Relaxation rate of the East model

In equilibrium the sites of an infinite chain independently hold 0 or 1, with probabilities 1/9 and 8/9. Site i is redrawn at rate 1 if site i + 1 is 1, and is frozen otherwise. Bound the generator's gap Δ.

All bounds are rounded outwards (lower ones down, upper ones up). The percentage width comes from the printed bounds.

Minus the generator is H = Σhᵢ, where hᵢ = g(1 − average over site i), and the rate g depends on the context, which is written with a dot for that site. A site with 1 on its right is always mobile, so that string can spread to free any site, and only constants are invariant.

On 2 free sites (in parentheses) between fixed ones, the nonzero blocks of H are
(00,01,10,11)1: [[8,−8,0,0], [−1,9,0,−8], [0,0,8,−8], [0,−1,−1,2]]/9, eigenvalues 0, 2/3, 1, 4/3
(01,11)0: [[8,−8], [−1,1]]/9, eigenvalues 0, 1

On 3 free sites, the nonzero blocks of H are
(000,001,010,011,100,101,110,111)1: [[8,−8,0,0,0,0,0,0], [−1,9,0,−8,0,0,0,0], [0,0,16,−8,0,0,−8,0], [0,−1,−1,10,0,0,0,−8], [0,0,0,0,8,−8,0,0], [0,0,0,0,−1,9,0,−8], [0,0,−1,0,0,0,9,−8], [0,0,0,−1,0,−1,−1,3]]/9, characteristic polynomial x(3x − 2)(x − 1)²(3x − 4)(81x³ − 324x² + 387x − 128), eigenvalues 0, 0.547, 2/3, 1 (×2), 4/3, …
(001,011,101,111)0: [[8,−8,0,0], [−1,9,0,−8], [0,0,8,−8], [0,−1,−1,2]]/9, eigenvalues 0, 2/3, 1, 4/3
(010,110)0: [[8,−8], [−1,1]]/9, eigenvalues 0, 1

A short certificate, checked exactly, is M = {h₁,h₂} + (1/3)h₁ + (1/3)h₂ ≥ 0, with h² = h. The anticommutators have total weight 1 at distance 1, as in H², and farther terms commute and have products ≥ 0. So the translates of M add up to at most H² − (1/3)H, and Δ ≥ 1/3.

Upper bounds. A test function Σₓe^(ikx)uₓ gives Δ ≤ f/S, its Dirichlet form over its variance, per site. Below, [w] is 1 where the string w occurs and 0 elsewhere. For u = [000000] at k = 0, f sums probability × rate × |change|² over one direction of each move that contributes: 00000(1→0)1 0.00001338 × 1/9 × 1. S is the Fourier sum of the covariances at all distances, and both come from unrounded values. The best few distinct bounds from each length of string, with k the best multiple of π/2 or π/3 for each u:
u | mean | covariance at distance 0, 1, … | k | S | f | Δ ≤
[0] | 1/9 | 8/81 | 0 | 8/81 | 64/729 | 8/9
[00] | 1/81 | 80/6561, 8/6561 | 0 | 32/2187 | 64/6561 | 2/3
[10] | 8/81 | 584/6561, −64/6561 | π | 712/6561 | 512/6561 | 64/89
[000] | 1/729 | 0.00137, 80/531441, 8/531441 | 0 | 904/531441 | 64/59049 | 72/113
[100] | 8/729 | 0.0109, −64/531441, −64/531441 | π/2 | 5896/531441 | 512/59049 | 576/737
[0000] | 1/6561 | 0.000152, 0.0000169, 1.86×10⁻⁶, 1.86×10⁻⁷ | 0 | 8192/43046721 | 64/531441 | 81/128
[00000] | 1/59049 | 0.0000169, 1.88×10⁻⁶, 2.09×10⁻⁷, 2.29×10⁻⁸, … | 0 | 0.0000212 | 0.0000134 | 0.633
[000000] | 1/531441 | 1.88×10⁻⁶, 2.09×10⁻⁷, 2.32×10⁻⁸, 2.58×10⁻⁹, … | 0 | 2.352×10⁻⁶ | 1.487×10⁻⁶ | 0.633
Optimizing u on 2, 3, 7, 9 sites (2, 4, 64, 256 parameters, 0.2 s) gives Δ ≤ 0.626, 0.530, 0.430, 0.417.

Lower bounds. Let εₘ be the least nonzero level of m consecutive terms with the worst fixed boundary. Terms more than 1 apart commute, so their products are ≥ 0, and ‖h‖ ≤ 1. Squaring the block and adding its translates, as Knabe did, then gives Δ ≥ (mεₘ − 1)/(m − 1). Gosset and Mozgunov's weights j(m + 1 − j) on the terms give (28/27)(ε₆ − 3/28) at m = 6. More flexibly, a semidefinite program makes Σᵢⱼhᵢhⱼ/(m − |i − j|) − γΣhᵢ/m + Y⊗1 − 1⊗Y ≥ 0 on the block, where Y acts on the excited states of m − 1 terms, within each class of strings that they connect. Over all translates Y cancels and only distant products are missing, so H² ≥ γH and Δ ≥ γ.
m | largest matrix | εₘ ≥ | that boundary | Knabe | Gosset–Mozgunov | unknowns in Y | γ | seconds
2 | 4 | 2/3 | …1 | 1/3 | 1/3 | 1 | 0.333 | <0.01
3 | 8 | 0.5469 | …1 | 0.320 | 0.342 | 7 | 0.386 | 0.01
4 | 16 | 0.4923 | …1 | 0.323 | 0.347 | 35 | 0.390 | 0.02
5 | 32 | 0.4624 | …1 | 0.328 | 0.3495 | 155 | 0.391 | 0.04
6 | 64 | 0.4442 | …1 | 0.333 | 0.349 | 651 | 0.391 | 0.2
7 | 128 | 0.4322 | …1 | 0.337 | 0.348 | 2667 | 0.391 | 4
8 | 256 | 0.4239 | …1 | 0.3416 | 0.347 | – | not run | 0.04
9 | 512 | 0.4179 | …1 | 0.345 | 0.346 | – | not run | 0.2

What mattered at m = 6. Each version of that inequality is limited by a worst block state (uncertified), whose products at distance 0, 1, … add up to about the best γ, in units of its energy. With Y = 0 it has 6, 18, 26, 26, 18, 6% of its energy on successive terms, whereas Y forces equal shares.
version | products by distance | γ
Y = 0 | 1.000, −0.675, 0.010, 0.0004, ≈0, ≈0 | 0.335
no products beyond distance 1 | 1.000, −0.638 | 0.362
full | 1.000, −0.619, 0.009, 0.001, 0.0001, ≈0 | 0.391

So 0.391 ≤ Δ ≤ 0.417, a width of 6.2% of the upper bound.